Extending a lower bound as orbitals are added: 6 electrons in 5 orbitals of the molecule CC(=N)OO with its C2–O4 bond stretched to 2.70 Å

The molecule C₂H₅NO₂ (SMILES CC(=N)OO, with its heavy atoms numbered from the left), with its C2–O4 bond stretched from 1.34 to 2.70 Å. Bond lengths in Å: C2–N 1.26; O4–O5 1.41. We keep 6 electrons in 5 localized RHF/6-31G orbitals, and freeze the other 34. Filled in the mean field: 1 = σ(C2–O4), 2 = σ(O4–O5), 3 = p(O4). Empty: 4 = σ*(N–C2–O4), 5 = σ*(O4–O5).

Let a_p and b_p remove an up and a down electron from orbital p, and E_pq = a_p†a_q + b_p†b_q. Then H = Σ h_pq E_pq + ½ Σ (pq|rs) (E_pq E_rs − δ_qr E_ps) is defined by these rounded integrals, with h_pq = h_qp and (pq|rs) = (qp|rs) = (rs|pq). Any others are set to zero. That can drop small repulsion integrals, apart from their mean field, which we add to h. With that and the rounding, this H is only a model of the active space. Energies are in millihartree.
h11 = −2930, h22 = −3479, h33 = −3425, h44 = −1687, h55 = −2840, h12 = −167, h14 = 749, h15 = −56, h24 = −96, h25 = −568, h45 = −31
(11|11) = 545, (11|22) = 450, (11|33) = 568, (11|44) = 379, (11|55) = 478, (22|22) = 722, (22|33) = 553, (22|44) = 275, (22|55) = 693, (33|33) = 796, (33|44) = 323, (33|55) = 597, (44|44) = 477, (44|55) = 286, (55|55) = 714
(12|12) = 22, (13|13) = 30, (14|14) = 137, (15|15) = 21, (23|23) = 28, (24|24) = 10, (25|25) = 223, (34|34) = 10, (35|35) = 29, (45|45) = 9
(11|12) = 18, (11|14) = −120, (11|15) = 14, (11|24) = 3, (11|25) = 132, (11|45) = 8, (22|12) = 34, (22|14) = −135, (22|15) = 11, (22|24) = 31, (22|25) = −17, (22|45) = −2, (33|12) = 21, (33|14) = −192, (33|15) = 12, (33|24) = 22, (33|25) = 183, (33|45) = 16, (44|12) = −6, (44|14) = 57, (44|15) = 3, (44|24) = −18, (44|25) = 54, (44|45) = 7, (55|12) = 30, (55|14) = −152, (55|15) = 10, (55|24) = 31, (55|25) = 19, (55|45) = 2
(12|14) = −15, (12|15) = 19, (12|24) = −7, (12|45) = −11, (13|23) = 5, (13|34) = −16, (13|35) = 4, (14|15) = −6, (14|24) = −19, (14|25) = −64, (14|45) = −3, (15|24) = −10, (15|25) = 9, (15|45) = −11, (23|35) = 26, (24|25) = −2, (24|45) = 5, (25|45) = 16

We have numbered the empty orbitals roughly in order of falling occupation, from a preliminary diagonalization of the whole active space. We begin with orbitals 1 to 4, dropping every term of H that has another, and then bring back orbital 5. H, E₀, the operators and the sums over orbitals always refer to the orbitals kept so far.

E₀ is the lowest energy of this finite-basis H for 6 electrons with total spin 0. ⟨H⟩ is linear in the moments γ_pq = ⟨E_pq⟩ and Γ(pq|rs) = ⟨E_pq E_rs⟩ − δ_qr γ_ps, the spin-free one- and two-electron reduced density matrices (RDMs). As H is real, we can take the state to be real, with γ_pq = γ_qp and Γ(pq|rs) = Γ(rs|pq) = Γ(qp|sr). Minimizing ⟨H⟩ over all values of the moments that meet a chosen set of necessary conditions is a semidefinite program, and gives a lower bound (the variational 2-RDM method, or bootstrap).

Our operators are the excitations E_pq, the triplet excitations M_pq = √6 b_p†a_q, the singlet pairs S_pq = b_q a_p + b_p a_q, the triplet pairs T_pq = √6 a_q a_p, the hole pairs S† and T†, and c_p = √2 a_p and c†. The square roots only clear fractions. Averaging a state over all directions of its spin leaves γ and Γ unchanged, so we always do so, for trial states too. Then γ and Γ determine the averages of our operators' products. Normal ordering gives
⟨M_pq†M_rs⟩ = 3δ_pr γ_qs − Γ(qp|rs) − 2Γ(qs|rp)
⟨S_pq†S_rs⟩ = Γ(pr|qs) + Γ(ps|qr)
⟨T_pq†T_rs⟩ = Γ(pr|qs) − Γ(ps|qr)
For holes, add 2δ_pq w_rs + 2δ_rs w_pq − δ_ps w_rq − δ_rq w_ps to each Γ(pq|rs), where w = δ − γ.

The N-representability conditions that we impose are:
- Sum rules, two for the number of electrons and one for the total spin: Σ γ_pp = 6, Σ_r Γ(pq|rr) = 5γ_pq and Σ_r Γ(pr|rq) = −γ_pq.
- Box bounds: 0 ≤ γ_pp ≤ 2, 0 ≤ Γ(pp|qq) ≤ 4, and any other γ is within ±1 and Γ within ±2.
- ⟨A†A⟩ ≥ 0 for each single operator A above.
- The square O†O has ⟨O†O⟩ ≥ 0 for every real combination O of the operators in a chosen basis, so that their moment matrix ⟨A†B⟩ is positive semidefinite. It has a block for each type of operator, and the constant 1 counts as type E. Complete blocks give the P (S, T), Q (S†, T†) and G (E, M) conditions. With only two holes, as at the start, Q alone would already be exact.

This H is small enough to diagonalize, so we do that first. To make a trial state, we take the main kets of the exact lowest state, and optimize and round their amplitudes. This trial state, which we don't normalize, gives an upper bound. In its kets, pq creates the singlet pair a_p†b_q† + a_q†b_p†, and pp creates a_p†b_p†.
ψ = 500|11 22 33⟩ − 104|22 33 44⟩ + 45|14 22 33⟩ − 17|12 33 44⟩ − 6|11 24 33⟩ − 4|11 33 44⟩ − 3|11 22 44⟩
Its energy is U ≈ −11511.369, and its correlation energy, counted from its first ket, is 30. The orbitals hold 1.90, 2.00, 2.00 and 0.10 electrons. By the gap we mean U minus the lower bound, and by a gain or loss a rise or fall of the lower bound. We also solve with complete blocks beforehand, and use that bound and E₀ to judge our progress and decide when to stop.

We start with the operators that act only within orbitals {1, 4} or {2, 3}:
Complete blocks: c, c†
Block E: 1, E11, E14, E22, E23, E32, E33, E41, E44
Block M: M11, M14, M22, M23, M32, M33, M41, M44
Block S: all but S12, S13, S24 and S34
Block S†: all but S12†, S13†, S24† and S34†
Block T: T14, T23
Block T†: T14†, T23†
The bound is then −12265.

At each step we look for single operators or small groups that would rule out the current minimizer, and shortlist them, mainly by cheap estimates that use ψ. We try each candidate by solving again, and keep the one that raises the bound most per operator. Those that we show or work through are picked afterwards: the winner, and a sample that favours large gains and violations. Choices are made before rounding, and ties or very near ties are broken arbitrarily. Gains, losses and computed bounds follow from the rounded gaps, so a very small gain or loss shows as zero. Moments, matrix entries, weights and other diagnostics are each rounded from unrounded values, so they can disagree in the last digits, or show as zero when small. Numbers are computed in floating point unless they are called proved. Proved bounds are rounded outwards, and the windows between them come from the printed numbers, as do percentages. By the minimizer we mean the optimal moments, taken near their analytic centre if they aren't unique.

In tables, O combines the new operators, and perhaps some already in the basis, so that its square has a negative average at the minimizer.

Steps 1 to 4, showing only what we keep:
step | gap | add | O | ⟨O†O⟩ | in ψ | gain
1 | 754 | M24 | M24 − M33 | −12 | <0.1 | 521
2 | 233.3 | M21 | M21 − M22 | −12 | <0.1 | 205.4
3 | 27.89 | S12† | S12† + S33† | −8.0 | <0.01 | 27.46
4 | 0.427 | M42 | M14 − 0.7 M44 − 0.15 M41 + 0.04 M42 | −0.0069 | 0.0013 | 0.422

With 4 operators added, the gap is 0.005. We stop here, and accept this gap against the 0.003 that complete blocks would leave. We try removing each operator in turn, and drop 31 that add little. We keep these, with a gap of 0.005:
Block M: M11, M14, M21, M22, M24, M41, M42, M44
Block S†: all but S13†, S23†, S24† and S34†

The sum-of-squares certificate for the conditions that we chose, rounded to rational numbers and verified in exact arithmetic, proves E₀ ≥ −11511.374.

With the trial state, we have proved −11511.374 ≤ E₀ ≤ −11511.369, a window of 0.005, or 0.017% of ψ's correlation energy. Our earlier diagonalization gave E₀ ≈ −11511.372, so the lower bound is off by 0.002 and the upper by 0.003.

Now bring back orbital 5, σ*(O4–O5). That can lower E₀, so the last lower bound need not hold.

As before, we first diagonalize H, solve with complete blocks, and make a trial state:
ψ = 200|11 22 33⟩ − 42|22 33 44⟩ − 27|11 33 55⟩ + 20|14 22 33⟩ − 6|12 33 44⟩ + 6|33 44 55⟩ − 5|11 22 55⟩ + 5|14 25 33⟩ − 4|12 33 45⟩ + 3|11 25 33⟩ − 3|14 33 55⟩ − 3|25 33 44⟩
Its energy is U ≈ −11550.805, and its correlation energy, counted from its first ket, is 70. The orbitals hold 1.89, 1.96, 2.00, 0.11 and 0.04 electrons.

With the basis that we have, the bound is −15423.

The dual solution is a certificate: it writes ⟨H⟩ as the bound plus nonnegative terms, such as weighted squares. A term's slack is its value in ψ, so the slacks add up to the gap and show where the bound, or ψ, falls short. In a tight certificate, an operator's square can therefore have a large weight only if the operator nearly annihilates ψ. A certificate's split into squares isn't unique, so squares that we quote in different places can come from different splits.

No operator in the basis acts on the new orbital yet. So for as long as box bounds account for over 30% of the gap, we try whole classes of operators that do, and keep the class that gains most per operator if it closes at least a fifth of the gap. The gap is 3872.
Terms with most slack, taking at most one from each block: 273(2 − Γ(22|25)) has 534; 201(2 − Γ(25|55)) has 404.
The off-diagonal moments that lower the minimizer's energy most, relative to ψ, are γ14 = −0.52 (0.15 in ψ; coefficient 1498 in ⟨H⟩, counting every term with this moment), Γ(25|33) = −2 (0.08 in ψ; coefficient 366 in ⟨H⟩) and Γ(14|33) = 1.92 (0.29 in ψ; coefficient −384 in ⟨H⟩).
add | gain
E15, E25, E35, E45 | 73
E15, E25, E35, E45, E51, E52, E53, E54, E55 | 1014
E51, E52, E53, E54 | 45
M15, M25, M35, M45 | 1080
M15, M25, M35, M45, M51, M52, M53, M54, M55 | 2952
M51, M52, M53, M54 | 1349
S15, S25, S35, S45, S55 | 504
S15†, S25†, S35†, S45†, S55† | 1937
T15, T25, T35, T45 | 6
T15†, T25†, T35†, T45† | 0
We keep S15†, S25†, S35†, S45† and S55†.

The gap is 1935.
Slack in each block or other part of the certificate, leaving out any that rounds to zero: box bounds 1772, single operators 16, M 31, S† 116.
Off the diagonal, the energy is lowered most by γ25 = 1 (0.04 in ψ; coefficient −1136 in ⟨H⟩), γ14 = −0.46 (0.15 in ψ; coefficient 1498 in ⟨H⟩) and Γ(14|33) = 2 (0.29 in ψ; coefficient −384 in ⟨H⟩).
add | gain
E15, E25, E35, E45 | 29
E15, E25, E35, E45, E51, E52, E53, E54, E55 | 297
E51, E52, E53, E54 | 13
M15, M25, M35, M45 | 391
M15, M25, M35, M45, M51, M52, M53, M54, M55 | 1454
M51, M52, M53, M54 | 686
S15, S25, S35, S45, S55 | 185
T15, T25, T35, T45 | 77
T15†, T25†, T35†, T45† | 27
We keep M51, M52, M53 and M54.

Step 1. The gap is 1249. We try 22 candidates.
Terms with most slack: the square of M52 − 0.62 M44 + 0.59 M22 − 0.48 M41 + … with weight 33 has 305; 144(2 − Γ(14|33)) has 245.
Off the diagonal, the energy is lowered most by γ25 = 0.92 (0.04 in ψ; coefficient −1136 in ⟨H⟩), Γ(14|33) = 2 (0.29 in ψ; coefficient −384 in ⟨H⟩) and γ14 = −0.28 (0.15 in ψ; coefficient 1498 in ⟨H⟩).
As a check, we then solve for each operator not yet in block M, with these gains: M12 → 57; M13 → 0; M15 → 129; M23 → 0; M25 → 338; M31 → 0; M32 → 0; M33 → 176; M34 → 0; M35 → 0; M43 → 0; M45 → 101; M55 → 176.
And for each not yet in block S†: S13† → 0; S23† → 208; S24† → 133; S34† → 0.
The best of these is also the best of our candidates. We keep M25, which moves an electron from σ*(O4–O5) to σ(O4–O5) and flips its spin. To see why M25 and M52 go together, note that M25|11 33 55⟩ = −M52|11 22 33⟩. These kets have amplitudes −27 and 200 in ψ, so they cancel in M25 − 0.14 M52. Its square averages to 0.0025 in ψ, against 0.11 for M25 alone. The new certificate has M25 in the square of M25 − 0.44 M44 − 0.35 M22 − 0.29 M11 + …, with weight 99, and its cross terms with M25 supply −208 of the coefficient −1136 of γ25 in ⟨H⟩.

Step 2. The gap is 911. We try 23 candidates, and show 9.
Terms with most slack: 127(2 − Γ(14|33)) has 217; the square of M11 + 0.9 M25 − 0.87 M41 + 0.53 M24 + … with weight 24 has 190; the square of S25† − 0.45 S22† − 0.41 S55† − 0.17 S12† + … with weight 232 has 131.
(a) The minimizer has Γ(34|53) = 1.83 (0.00 in ψ; coefficient 0 in ⟨H⟩) and Γ(25|33) = −1.78 (0.08 in ψ; coefficient 366 in ⟨H⟩). For A = M33, B = M25 and C = M54,
⟨A†A⟩ = 3γ33 − 3Γ(33|33) = 0.82
⟨A†B⟩ = −2Γ(23|35) − Γ(25|33) = 2.85, ⟨B†B⟩ = 3γ55 − 2Γ(22|55) − Γ(25|52) = 0.63
⟨A†C⟩ = −Γ(33|45) − 2Γ(34|53) = −3.59, ⟨B†C⟩ = −3Γ(25|45) = 0.87, ⟨C†C⟩ = 3γ44 − 2Γ(44|55) − Γ(45|54) = 2.92
So O = A − 0.8B + 0.6C has ⟨O†O⟩ = −7.4, against 0.18 in ψ.
Adding M33 gains 194.
(b) The minimizer has Γ(14|25) = 1.13 (0.13 in ψ; coefficient −128 in ⟨H⟩), γ22 = 1.24 (1.96 in ψ), Γ(22|44) = 1.24 (0.21 in ψ), γ55 = 0.27, Γ(11|55) = 0.38, Γ(15|24) = −0.89, Γ(15|51) = 0.05 and Γ(24|42) = −0.26. For O = M15 + 0.6 M42,
⟨O†O⟩ = [3γ55 − 2Γ(11|55) − Γ(15|51)] + 0.36[3γ22 − 2Γ(22|44) − Γ(24|42)] − 1.2[2Γ(14|25) + Γ(15|24)] = 0.00 + 0.54 − 1.64 = −1.10, against 1.7 in ψ.
Adding M15 gains 82.
(c) The minimizer has Γ(25|33) = −1.78 (0.08 in ψ; coefficient 366 in ⟨H⟩) and Γ(22|33) = 2.18 (3.91 in ψ). For A = S23† and B = S35†,
⟨A†A⟩ = 2 − γ22 − γ33 + Γ(22|33) + Γ(23|32) = 0.25
⟨A†B⟩ = −γ25 + Γ(23|35) + Γ(25|33) = −2.93, ⟨B†B⟩ = 2 − γ33 − γ55 + Γ(33|55) + Γ(35|53) = 0.01
So O = A + B has ⟨O†O⟩ = −5.6, against 0 in ψ.
Adding S23† gains 155.
Gains from other candidates: E14, E22 and E33 → 376; M12, M33 and M55 → 239; M55 → 194; S13† → 10; S24† → 10; T13† and T34† → 211.
We keep M33, which flips the spin in p(O4).

Step 3. The gap is 717. We try 22 candidates, and show 8.
(a) The minimizer has γ14 = −0.54 (0.15 in ψ; coefficient 1498 in ⟨H⟩) and Γ(14|33) = 2 (0.29 in ψ; coefficient −384 in ⟨H⟩). For A = T13† and B = T34†,
⟨A†A⟩ = 6 − 3γ11 − 3γ33 + Γ(11|33) − Γ(13|31) = 0
⟨A†B⟩ = 3γ14 + Γ(13|34) − Γ(14|33) = −4.16, ⟨B†B⟩ = 6 − 3γ33 − 3γ44 + Γ(33|44) − Γ(34|43) = 0.04
So O = A + B has ⟨O†O⟩ = −8.3, against less than 0.01 in ψ.
Adding T13† and T34† would constrain Γ(14|33), whose box-bound term has slack 288. They gain 403.
(b) The minimizer has Γ(14|33) = 2 (0.29 in ψ; coefficient −384 in ⟨H⟩), γ14 = −0.54 (0.15 in ψ; coefficient 1498 in ⟨H⟩), Γ(33|44) = 1.69 (0.22 in ψ), γ11 = 1.52, γ44 = 1.03, Γ(11|33) = 2.40, Γ(13|31) = −1.04, Γ(13|34) = −0.55 and Γ(34|43) = −0.29. For O = M34 + 0.9 M31,
⟨O†O⟩ = [3γ44 − 2Γ(33|44) − Γ(34|43)] + 0.81[3γ11 − 2Γ(11|33) − Γ(13|31)] + 1.8[3γ14 − Γ(13|34) − 2Γ(14|33)] = 0.00 + 0.65 − 9.13 = −8.48, against less than 0.01 in ψ.
Adding M31 and M34 would constrain Γ(14|33), whose box-bound term has slack 288. They gain 412, and separately they gain 0 and 0.
(c) The minimizer has Γ(24|55) = 0.91 (0.00 in ψ; coefficient 62 in ⟨H⟩) and Γ(44|55) = 0.70 (0.01 in ψ). For A = M45, B = M25 and C = M52,
⟨A†A⟩ = 3γ55 − 2Γ(44|55) − Γ(45|54) = 0
⟨A†B⟩ = −2Γ(24|55) − Γ(25|54) = −1.14, ⟨B†B⟩ = 3γ55 − 2Γ(22|55) − Γ(25|52) = 1.43
⟨A†C⟩ = −3Γ(25|45) = 0.73, ⟨B†C⟩ = −3Γ(25|25) = 1.54, ⟨C†C⟩ = 3γ22 − 2Γ(22|55) − Γ(25|52) = 4.02
So O = A + 0.7B − 0.4C has ⟨O†O⟩ = −1.7, against 0.65 in ψ.
Adding M45 gains 36.
Gains from other candidates: E14, E22 and E33 → 334; E14, E25 and E33 → 189; M15 → 49; S13† and S34† → 295; S24† → 20.
We keep M31 and M34. Since M31 puts an electron into the nearly full p(O4), it nearly annihilates ψ, and its square averages to only 0.0034 there. The new certificate has M31 in the square of M34 + 0.78 M31 + …, with weight 74, and its cross terms with M31 supply −231 of the coefficient −384 of Γ(14|33) in ⟨H⟩.

If a square averages to −v at the minimizer, forcing it up to zero should raise the bound by about kv²/2, where k is its stiffness. A new operator often gains more than that, since it allows other squares too. One extra solve gives the stiffness of every square: 1/k = gᵀ(∇²Φ)⁻¹g, where g is the gradient of that average with respect to the independent moments, and Φ = −μ Σ log det is the interior-point solver's barrier, summed over the blocks and scalar inequalities, at the central path's point with μ = gap/200. These estimates can be a poor guide, so we leave them out at steps where box bounds account for much of the gap.

Step 4. The gap is 305. We try 22 candidates, and show 9.
Slack by part: box bounds 2, single operators 10, M 184, S† 109.
Terms with most slack: the square of M24 + 0.94 M54 + 0.55 M21 + 0.45 M51 + … with weight 81 has 125; the square of S14† + 0.7 S44† + 0.55 S11† + 0.21 S22† + … with weight 74 has 66.
(a) The minimizer has Γ(12|45) = 0.94 (0.00 in ψ; coefficient −22 in ⟨H⟩) and Γ(25|44) = 1.27 (0.02 in ψ; coefficient 108 in ⟨H⟩). For A = M15, B = M24 and C = M54,
⟨A†A⟩ = 3γ55 − 2Γ(11|55) − Γ(15|51) = 0
⟨A†B⟩ = −2Γ(12|45) − Γ(15|42) = −1.02, ⟨B†B⟩ = 3γ44 − 2Γ(22|44) − Γ(24|42) = 1.34
⟨A†C⟩ = −3Γ(15|45) = −0.67, ⟨B†C⟩ = −Γ(24|45) − 2Γ(25|44) = −1.45, ⟨C†C⟩ = 3γ44 − 2Γ(44|55) − Γ(45|54) = 2.12
So O = A + 0.7B + 0.5C has ⟨O†O⟩ = −1.9, against 0.08 in ψ.
Adding M15 would give the enlarged matrix the lowest eigenvalue −1.9, whose eigenvector's square has stiffness 5.4, which suggests a gain of 10. It gains 28.
(b) The minimizer has Γ(25|55) = 0.27 (−0.01 in ψ; coefficient 38 in ⟨H⟩), Γ(22|25) = 0.33 (0.05 in ψ; coefficient −34 in ⟨H⟩), Γ(22|22) = 1.33, Γ(22|55) = 0.05, Γ(25|25) = −0.41, Γ(25|52) = −0.05 and Γ(55|55) = 0. For O = S25 − S55 − 0.4 S22,
⟨O†O⟩ = [Γ(22|55) + Γ(25|52)] + 2Γ(55|55) + 0.32Γ(22|22) − 4Γ(25|55) − 1.6Γ(22|25) + 1.6Γ(25|25) = 0.00 + 0.00 + 0.43 − 1.08 − 0.53 − 0.66 = −1.84, against 0.24 in ψ.
Adding S22, S25 and S55 would give eigenvalue −0.86 and stiffness 170, so we expect 63. They gain 53.
Gains from other candidates: M32 and M35 → 85; M45 → 27; S13† → 0; S24† → 39; T12, T24 and T45 → 66; T15, T24 and T45 → 47; T12†, T24† and T45† → 57.
We keep M32 and M35. Since M32 puts an electron into the nearly full p(O4), it nearly annihilates ψ, and its square averages to only 0.0034 there. The new certificate has M32 in the square of M35 − 0.85 M32 + 0.3 M34 + 0.13 M31 + …, with weight 31, and its cross terms with M32 supply 107 of the coefficient 366 of Γ(25|33) in ⟨H⟩.

Step 5. The gap is 219.7. We try 22 candidates, and show 6.
Terms with most slack: the square of M24 + 0.68 M54 + 0.38 M51 + 0.34 M21 + … with weight 91 has 90; the square of S14† + 0.53 S44† + 0.39 S11† + 0.23 S22† + … with weight 87 has 42.
Off the diagonal, the energy is lowered most by γ14 = 0.01 (0.15 in ψ; coefficient 1498 in ⟨H⟩), γ25 = 0.17 (0.04 in ψ; coefficient −1136 in ⟨H⟩) and Γ(14|25) = 1.28 (0.13 in ψ; coefficient −128 in ⟨H⟩).
add | lowest eigenvector of the enlarged matrix | eigenvalue −v | eigenvector's square in ψ | k | kv²/2 | gain
M15 | 0.8 M15 + 0.4 M24 + 0.3 M42 − 0.2 M33 + … | −1.2 | 0.50 | 7.6 | 5.5 | 26.3
M45 | 0.7 M45 − 0.5 M21 − 0.4 M54 + 0.2 M33 + … | −1.3 | 0.22 | 7.1 | 6.0 | 15.0
S24† | 0.8 S24† + 0.3 S12† − 0.3 S44† − 0.2 S22† + … | −0.31 | 0.38 | 190 | 9.1 | 15.8
T12, T24, T45 | 0.8 T45 + 0.4 T24 − 0.4 T12 | −1.2 | 0.91 | 72 | 52 | 47.9
T14†, T25† | 0.7 T14† − 0.7 T25† | −1.1 | <0.01 | 0.82 | 0.5 | 0.2
T15†, T24† | 0.8 T24† + 0.6 T15† | −0.90 | 0.27 | 67 | 27 | 26.1
We keep M15, which moves an electron from σ*(O4–O5) to σ(C2–O4) and flips its spin. The new certificate has M15 in the square of M15 + 0.25 M42 + 0.17 M21 + 0.13 M11 + …, with weight 52, and its cross terms with M15 supply −52 of the coefficient −128 of Γ(14|25) in ⟨H⟩.

Step 6. The gap is 193.4. We try 22 candidates, and show 7.
add | eigenvector | −v | in ψ | k | kv²/2 | gain
E14, E25, E44, E52 | 0.6 E14 − 0.6 E25 + 0.4 E44 − 0.4 E52 | −1.0 | 0.20 | 140 | 70 | 76.7
E14, E25, E52 | 0.7 E14 − 0.6 E25 − 0.4 E52 | −0.68 | 0.22 | 180 | 42 | 36.1
M12 | 0.6 M12 − 0.5 M15 − 0.3 M33 + 0.3 M22 + … | −0.45 | 0.29 | 60 | 6.1 | 10.4
M45 | 0.8 M45 + 0.4 M33 − 0.3 M44 + 0.2 M15 + … | −0.84 | 0.26 | 17 | 6.0 | 13.2
T12, T15, T24, T45 | 0.7 T45 + 0.5 T24 + 0.3 T15 − 0.3 T12 | −1.3 | 0.60 | 58 | 49 | 42.0
T12, T24, T45 | 0.8 T45 + 0.5 T24 − 0.3 T12 | −1.1 | 0.70 | 98 | 59 | 37.9
T12†, T45† | 0.9 T12† − 0.4 T45† | −0.73 | 0.87 | 78 | 21 | 19.1
We keep E14, E25, E44 and E52. The new certificate has E52 in the square of E14 − 0.97 E25 + 0.74 E44 − 0.52 E52, with weight 61, and its cross terms with E52 supply −63 of the coefficient −128 of Γ(14|25) in ⟨H⟩.

Step 7. The gap is 116.7. We try 27 candidates, and show 7.
Slack by part: box bounds 1, single operators 11, E 23, M 50, S† 32.
add | eigenvector | −v | in ψ | k | kv²/2 | gain
E11, E33 | 0.5 E25 − 0.5 E44 − 0.4 E11 + 0.4 E33 + … | −0.44 | 0.10 | 120 | 12 | 26.5
E41 | 0.6 E25 − 0.5 E14 − 0.4 E44 − 0.4 E41 + … | −0.33 | 0.19 | 970 | 53 | 42.7
M12 | 0.8 M22 + 0.4 M12 + 0.3 M15 − 0.2 M25 + … | −0.13 | 0.089 | 110 | 0.9 | 1.8
M45 | 0.7 M45 + 0.6 M15 − 0.2 M25 − 0.1 M54 + … | −0.66 | 0.10 | 60 | 13 | 22.6
S11, S14, S44 | 0.8 S44 + 0.6 S14 + 0.2 S11 | −0.67 | 0.052 | 560 | 126 | 53.2
S14, S24, S44 | 0.7 S44 + 0.7 S14 − 0.2 S24 | −0.59 | 0.029 | 450 | 78 | 48.2
S23† | 0.7 S23† + 0.7 S35† | −0.19 | 0 | 250 | 4.5 | 3.7
We keep E41, which moves an electron from σ(C2–O4) to σ*(N–C2–O4). Note that E14|22 33 44⟩ = E41|11 22 33⟩. These kets have amplitudes −42 and 200 in ψ, so they cancel in E14 + 0.21 E41. Its square averages to 0.051 in ψ, against 0.13 for E14 alone. The new certificate has E41 in the square of E14 + 0.9 E44 − 0.73 E25 + 0.43 E41 + …, with weight 81, and its cross terms with E41 supply −51 of the coefficient −128 of Γ(14|25) in ⟨H⟩.

Step 8. The gap is 74.0. We try 27 candidates, and show 7.
Slack by part: box bounds 1, single operators 10, E 20, M 18, S† 25.
add | eigenvector | −v | in ψ | k | kv²/2 | gain
E22 | 0.7 E44 + 0.6 E14 + 0.3 E25 − 0.1 E22 + … | −0.028 | 0.089 | 1500 | 0.6 | 1.1
E33 | 0.7 E44 + 0.6 E14 + 0.2 E41 − 0.2 E33 + … | −0.11 | 0.12 | 1300 | 7.9 | 10.9
E55 | 0.6 E55 − 0.6 E44 − 0.4 E14 − 0.2 E25 + … | −0.38 | 0.13 | 150 | 11 | 14.5
M45 | 0.7 M45 + 0.6 M15 − 0.2 M54 − 0.2 M25 + … | −0.62 | 0.084 | 26 | 5.0 | 15.3
S11, S14, S44 | 0.8 S44 + 0.6 S14 + 0.1 S11 | −0.50 | 0.007 | 540 | 68 | 40.3
S14, S44 | 0.8 S44 + 0.7 S14 | −0.45 | 0.038 | 500 | 51 | 35.2
S23† | 0.7 S23† + 0.7 S35† | −0.14 | 0 | 530 | 5.2 | 6.5
We keep S14 and S44.

Step 9. The gap is 38.8. We try 35 candidates, and show 7.
Terms with most slack: the square of M45 with weight 65 has 7; the square of E25 − 0.44 E14 − 0.33 E44 − 0.24 E41 + … with weight 143 has 7.
add | eigenvector | −v | in ψ | k | kv²/2 | gain
E15, E45, E54 | 0.6 E45 + 0.5 E54 − 0.4 E15 + 0.4 E25 + … | −0.20 | 0.056 | 26 | 0.5 | 2.1
E24 | 0.6 E24 + 0.6 E25 − 0.3 E14 − 0.3 E44 + … | −0.10 | 0.040 | 390 | 2.0 | 3.7
M45 | 0.7 M45 − 0.6 M54 + 0.1 M44 − 0.1 M25 + … | −0.89 | 0.18 | 1.7 | 0.7 | 6.6
S24 | 0.6 S14 − 0.6 S24 + 0.6 S44 | −0.15 | 0.036 | 440 | 5.0 | 6.3
S55 | 0.7 S55 + 0.7 S44 + 0.1 S14 | −0.55 | 0.10 | 3.5 | 0.5 | 0.4
T15†, T24†, T25† | 0.8 T25† − 0.5 T24† + 0.4 T15† | −0.25 | 0.042 | 71 | 2.2 | 3.9
T15†, T25† | 0.9 T25† + 0.4 T15† | −0.15 | 0.041 | 90 | 1.0 | 2.4
We keep M45, which moves an electron from σ*(O4–O5) to σ*(N–C2–O4) and flips its spin. The new certificate has M45 in the square of M45 − 0.21 M22 − 0.18 M25 − 0.13 M33 + …, with weight 65, and its cross terms with M45 supply 46 of the coefficient 62 of Γ(24|55) in ⟨H⟩.

Steps 10 to 13, showing only what we keep:
step | gap | add | O | ⟨O†O⟩ | in ψ | gain
10 | 32.2 | S24 | S14 + 0.9 S44 − 0.8 S24 | −0.23 | 0.070 | 4.4
11 | 27.77 | S11 | S44 + 0.2 S11 | −0.10 | 0.008 | 6.19
12 | 21.58 | M12 | M45 − 0.8 M22 − 0.6 M12 | −0.10 | 0.16 | 2.19
13 | 19.39 | S22, S25, S55 | S55 − 0.6 S25 + 0.2 S22 | −0.11 | 0.016 | 3.06

With 30 operators added, the gap is 16.33. We stop here to keep the program small. We try removing each operator in turn, and drop M51 and S35†, which add little. The gap is then 16.54.

The sum-of-squares certificate for the conditions that we chose, rounded to rational numbers and verified in exact arithmetic, proves E₀ ≥ −11567.35. These are some of its main squares:
weight | operator | slack
290 | E25 − 0.24 E14 − 0.18 E44 + 0.17 E52 + … | 2.1
109 | S22† − 0.61 S25† + 0.21 S12† + 0.16 S55† + … | 0.9
108 | S14† − 0.24 S12† + 0.17 S11† + 0.16 S44† + … | 1.4
81 | S44 + 0.78 S14 − 0.29 S24 + 0.13 S11 + … | 0.5
37 | M14 − 0.39 M44 − 0.32 M33 + 0.31 M25 + … | 0.6
Note that E25|11 33 55⟩ = E52|11 22 33⟩. These kets have amplitudes −27 and 200 in ψ, so they cancel in E25 + 0.14 E52. Its square averages to 0.011 in ψ, against 0.046 for E25 alone.

With the trial state, we have proved −11567.35 ≤ E₀ ≤ −11550.80, a window of 16.55, or 24% of ψ's correlation energy. Our earlier diagonalization gave E₀ ≈ −11551.41, so the lower bound is off by 15.94 and the upper by 0.61.

Here is a summary, with the gaps that complete blocks would leave, alone and with the T1 and T2 conditions (⟨O†O + OO†⟩ ≥ 0 for every cubic O):
orbitals | operators kept | gap | with P, Q and G | with T1 and T2 too
4 | 14 | 0.005 | 0.003 | 0.002
5 | 42 | 16.54 | 3.50 | 0.673